Low levels of an ion with a frozen exponential core, bounded by tangent power laws

In the continuum in three dimensions, H = −½∇² + V(r) in atomic units, with V(r) = −2/r − 2(1/r + 6)e^(−12r). A level (n,ℓ) has n radial nodes and angular momentum ℓ. Bound (0,0), (0,1), (1,0), (1,1), (1,2) and (2,1), with errors relative to each level's binding energy.

Bounds are rounded outwards (lower ones down, upper ones up). Errors and gaps come from the printed numbers.

Here V′ = 2/r² + (2/r² + 24/r + 144)e^(−12r) is positive, and V″ = −4/r³ − 4(1 + 12r + 72r² + 432r³)e^(−12r)/r³. If V is a convex function of h(r), each tangent c + a h lies below V and bounds every level from below, by min–max. Concavity gives upper bounds. Any contact radius t is valid. The tables round the best t, and give the tangent's a and c, the level in the potential a h, and the bound that results. Errors are measured from the middle of the node count's intervals, in the last table.

For h = −1/r, rV″ + 2V′ = −1728r e^(−12r) is negative, so V is concave in h. Then a = 2 + (2 + 24t + 144t²)e^(−12t) and c = (12 + 144t)e^(−12t). The Coulomb levels give E ≤ c − 0.5a²/N², with N = n + ℓ + 1. This is best where t³V′ = 2t + 2t(1 + 12t + 72t²)e^(−12t) equals N².
level | N | t | a | c | level of a h | upper | error
(0,0) | 1 | 0.46 | 2.1743 | 0.313 | −2.364 | −2.05 | 23%
(0,1) | 2 | 2 | 2.0000 | 1×10⁻⁸ | −0.50000 | −0.4999 | 0.26%
(1,0) | 2 | 2 | 2.000 | 1×10⁻⁸ | −0.5000 | −0.499 | 12%
(1,1) | 3 | 4.5 | 2.00000 | 2×10⁻²¹ | −0.222222 | −0.22222 | 0.19%
(1,2) | 4 | 8 | 2.00000000 | 2×10⁻³⁹ | −0.125000000 | −0.12499999 | 0.00077%
(2,1) | 4 | 8 | 2.00000 | 2×10⁻³⁹ | −0.125000 | −0.12499 | 0.15%

For h = −1/r^(3/2), rV″ + 5V′/2 = 1/r² + (1/r² + 12/r + 72 − 1728r)e^(−12r) is positive, so V is convex in h. Then a = 4√t/3 + 4√t (1 + 12t + 72t²)e^(−12t)/3 and c = (−2/(3t) + 4 + 96t)e^(−12t) − 2/(3t). By scaling, E ≥ c + 0.5ε(2a)⁴, where ε is a node-count bound for −∇² − 1/r^(3/2).
level | ε | t | a | c | level of a h | lower | error
(0,0) | −0.29863 | 0.25 | 0.9488 | −1.405 | −1.936 | −3.35 | 25%
(0,1) | −0.0026538 | 1.71 | 1.7436 | −0.3899 | −0.1962 | −0.587 | 17%
(1,0) | −0.011156 | 1.06 | 1.3731 | −0.6286 | −0.3173 | −0.946 | 66%
(1,1) | −0.00043492 | 3.1 | 2.3476 | −0.2151 | −0.1057 | −0.321 | 44%
(1,2) | −0.000055882 | 6.2 | 3.320 | −0.1075 | −0.0543 | −0.162 | 30%
(2,1) | −0.00011355 | 4.9 | 2.951 | −0.1361 | −0.0689 | −0.205 | 64%

From below, V ≥ −4/r gives E ≥ −8/N²: −8.00 for (0,0), −2.00 for (0,1), −2.00 for (1,0), −0.889 for (1,1), −0.500 for (1,2) and −0.500 for (2,1).

A validated node count gives the true levels. They are shown with the gap between the best bounds above, the uncertified mean radius, and the local power 1 + rV″/V′ there:
level | E between | envelope gap | ⟨r⟩ | power
(0,0) | −2.674 and −2.673 | 49% | 0.575 | −1.16
(0,1) | −0.50119 and −0.50118 | 17% | 2.49 | −1.00
(1,0) | −0.5694 and −0.5693 | 79% | 2.64 | −1.00
(1,1) | −0.222633 and −0.222632 | 44% | 6.24 | −1.00
(1,2) | −0.1250010 and −0.1250009 | 30% | 10.5 | −1.00
(2,1) | −0.125182 and −0.125181 | 64% | 11.5 | −1.00

Of the five steps between these levels in order of energy, the envelopes prove (0,0) < (1,0), (0,1) < (1,1) and (1,1) < (2,1). Concavity in −1/r itself (Baumgartner–Grosse–Martin) puts (1,0) below (0,1) and (2,1) below (1,2), in fact by 0.068 and 0.00018.